Testing second-order perturbation theory for a hindered plane rotor

(a) A plane rotor has H = −d²/dθ² + V with V = (1/2) cos θ, on 2π-periodic functions and in units of its rotational constant. E₀ is its lowest energy. Let C be the energy through second order in P = V. First order is too high and the second-order term is negative, which suggests E₀ ≥ C. Prove or refute this.
(b) As in (a), with V = cos θ.
(c) As in (a), with V = 3 cos θ.

Bounds are rounded outwards (lower ones down, upper ones up), and energy variances are rounded up. Gaps and percentages come from the rounded numbers as printed.

(a) The ground state has no node, so work among states even in θ. With c = cos θ ∈ [−1, 1], V = c/2.

Without P = c/2 the state is φ = 1, at energy 0. Averaging over the normalized measure, ⟨cⁿ⁺²⟩/⟨cⁿ⟩ = (n + 1)/(n + 2) and odd moments vanish, so ⟨c²⟩ = 1/2. Then the first order is ⟨c/2⟩ = 0. The correction gφ solves −g″ = −c/2, and matching powers gives g = −c/2. The second order is
  ⟨gP⟩ = ⟨−c²/4⟩ = −1/8
so C = −1/8 = −0.125.

Let E₁ be the next level in this sector. Without V, level n is n². Since
  V + 1/2 = c/2 + 1/2 = (1/2)(c + 1) ≥ 0
min–max gives E₁ ≥ 1 − 1/2 = 1/2. If E₁ ≥ ρ, then (H − E₀)(H − ρ) ≥ 0, so a state of mean energy η < ρ and variance σ² gives Temple's bounds η − σ²/(ρ − η) ≤ E₀ ≤ η.

For ψ = 1 − 7c/15 + c²/20, Hψ = c³/40 − c²/30 + c/30 − 1/10. Averaging over the normalized measure, ⟨cⁿ⁺²⟩/⟨cⁿ⟩ = (n + 1)/(n + 2) and odd moments vanish, so ⟨c²⟩ = 1/2, ⟨c⁴⟩ = 3/8 and ⟨c⁶⟩ = 5/16. Then
  ‖ψ‖² = ⟨c⁴/400 − 7c³/150 + 143c²/450 − 14c/15 + 1⟩ = 3/3200 + 143/900 + 1 = 33403/28800
  (ψ, Hψ) = ⟨c⁵/800 − c⁴/75 + 19c³/450 − 97c²/1800 + 2c/25 − 1/10⟩ = −1/200 − 97/3600 − 1/10 = −19/144
  ‖Hψ‖² = ⟨c⁶/1600 − c⁵/600 + c⁴/360 − 13c³/1800 + 7c²/900 − c/150 + 1/100⟩ = 1/5120 + 1/960 + 7/1800 + 1/100 = 697/46080
so η = (−19/144)/(33403/28800) = −3800/33403 and σ² = (697/46080)/(33403/28800) − (3800/33403)² < 0.0000997. Thus E₀ ≥ −3800/33403 − 0.0000997/(1/2 + 3800/33403) > −0.113925. That exceeds C, so the claim is true here.

So −0.113925 ≤ E₀ ≤ −0.113762, a gap of 0.042% of the zero-point energy (0.386). Numerically (uncertified) E₀ ≈ −0.1137847. On the same scale the lower bound misses it by 0.036%, and the upper by 0.0059%. C = −0.125 lies below the numerical E₀ by 2.9% of that scale.

(b) With c = cos θ ∈ [−1, 1], V = c.

Without P = c the state is φ = 1, at energy 0. Averaging over the normalized measure, ⟨cⁿ⁺²⟩/⟨cⁿ⟩ = (n + 1)/(n + 2) and odd moments vanish, so ⟨c²⟩ = 1/2. Then the first order is ⟨c⟩ = 0. The correction gφ solves −g″ = −c, and matching powers gives g = −c. The second order is
  ⟨gP⟩ = ⟨−c²⟩ = −1/2
so C = −1/2 = −0.5.

For real W(θ), integrating ‖ψ′ + Wψ‖² by parts gives H = A†A + U, with A = d/dθ + W and U = V + W′ − W². As A†A ≥ 0, E₀ ≥ inf U, and a number lies under U if the difference can be written with no negative term. With W = a sin θ, U = a²c² + (a + 1)c − a², and inf U is largest near a = −0.572. For W = −(3/5) sin θ,
  W′ = −3c/5 and W² = 9/25 − 9c²/25
  U = 9c²/25 + 2c/5 − 9/25
  U + 106/225 = 9c²/25 + 2c/5 + 1/9 = (9/25)(c + 5/9)² ≥ 0
so E₀ ≥ −106/225 > −0.4712. That exceeds C, so the claim is true here.

Upper bound. The mean energy of any trial state is at least E₀. Take ψ = 1 − 2c/3, so that ψ′ = (2/3) sin θ. Averaging over the normalized measure, ⟨cⁿ⁺²⟩/⟨cⁿ⟩ = (n + 1)/(n + 2) and odd moments vanish, so ⟨c²⟩ = 1/2. Then
  norm = ⟨4c²/9 − 4c/3 + 1⟩ = 2/9 + 1 = 11/9
  kinetic = ⟨−4c²/9 + 4/9⟩ = −2/9 + 4/9 = 2/9
  potential = ⟨4c³/9 − 4c²/3 + c⟩ = −2/3
and E₀ ≤ (2/9 − 2/3)/(11/9) = −4/11 < −0.3636.

A more flexible state does better. Take ψ = 1 − 4c/5 + c²/5, so that ψ′ = (4/5 − 2c/5) sin θ. With ⟨c⁴⟩ = 3/8 as well,
  norm = ⟨c⁴/25 − 8c³/25 + 26c²/25 − 8c/5 + 1⟩ = 3/200 + 13/25 + 1 = 307/200
  kinetic = ⟨−4c⁴/25 + 16c³/25 − 12c²/25 − 16c/25 + 16/25⟩ = −3/50 − 6/25 + 16/25 = 17/50
  potential = ⟨c⁵/25 − 8c⁴/25 + 26c³/25 − 8c²/5 + c⟩ = −3/25 − 4/5 = −23/25
and E₀ ≤ (17/50 − 23/25)/(307/200) = −116/307 < −0.3778.

So −0.4712 ≤ E₀ ≤ −0.3778, a gap of 15% of the zero-point energy (0.622). Numerically (uncertified) E₀ ≈ −0.37849. On the same scale the lower bound misses it by 15%, and the upper bounds −0.3636 and −0.3778 by 2.4% and 0.11%. C = −0.5 lies below the numerical E₀ by 20% of that scale.

(c) With c = cos θ ∈ [−1, 1], V = 3c.

Without P = 3c the state is φ = 1, at energy 0. Averaging over the normalized measure, ⟨cⁿ⁺²⟩/⟨cⁿ⟩ = (n + 1)/(n + 2) and odd moments vanish, so ⟨c²⟩ = 1/2. Then the first order is ⟨3c⟩ = 0. The correction gφ solves −g″ = −3c, and matching powers gives g = −3c. The second order is
  ⟨gP⟩ = ⟨−9c²⟩ = −9/2
so C = −9/2 = −4.5.

With W = a sin θ, U = a²c² + (a + 3)c − a², and inf U is largest near a = −1.09. For W = −sin θ,
  W′ = −c and W² = 1 − c²
  U = c² + 2c − 1
  U + 2 = c² + 2c + 1 = (c + 1)² ≥ 0
so E₀ ≥ −2. That exceeds C, so the claim is true here.

Upper bound. Take ψ = 1 − c, so that ψ′ = sin θ. Averaging over the normalized measure, ⟨cⁿ⁺²⟩/⟨cⁿ⟩ = (n + 1)/(n + 2) and odd moments vanish, so ⟨c²⟩ = 1/2. Then
  norm = ⟨c² − 2c + 1⟩ = 1/2 + 1 = 3/2
  kinetic = ⟨−c² + 1⟩ = −1/2 + 1 = 1/2
  potential = ⟨3c³ − 6c² + 3c⟩ = −3
and E₀ ≤ (1/2 − 3)/(3/2) = −5/3 < −1.6666.

A more flexible state does better. Take ψ = 1 − 9c/5 + c², so that ψ′ = (9/5 − 2c) sin θ. With ⟨c⁴⟩ = 3/8 as well,
  norm = ⟨c⁴ − 18c³/5 + 131c²/25 − 18c/5 + 1⟩ = 3/8 + 131/50 + 1 = 799/200
  kinetic = ⟨−4c⁴ + 36c³/5 + 19c²/25 − 36c/5 + 81/25⟩ = −3/2 + 19/50 + 81/25 = 53/25
  potential = ⟨3c⁵ − 54c⁴/5 + 393c³/25 − 54c²/5 + 3c⟩ = −81/20 − 27/5 = −189/20
and E₀ ≤ (53/25 − 189/20)/(799/200) = −1466/799 < −1.8347.

So −2.0000 ≤ E₀ ≤ −1.8347, a gap of 14% of the zero-point energy (1.16). Numerically (uncertified) E₀ ≈ −1.84221. On the same scale the lower bound misses it by 14%, and the upper bounds −1.6666 and −1.8347 by 15% and 0.65%. C = −4.5 lies below the numerical E₀ by 229% of that scale.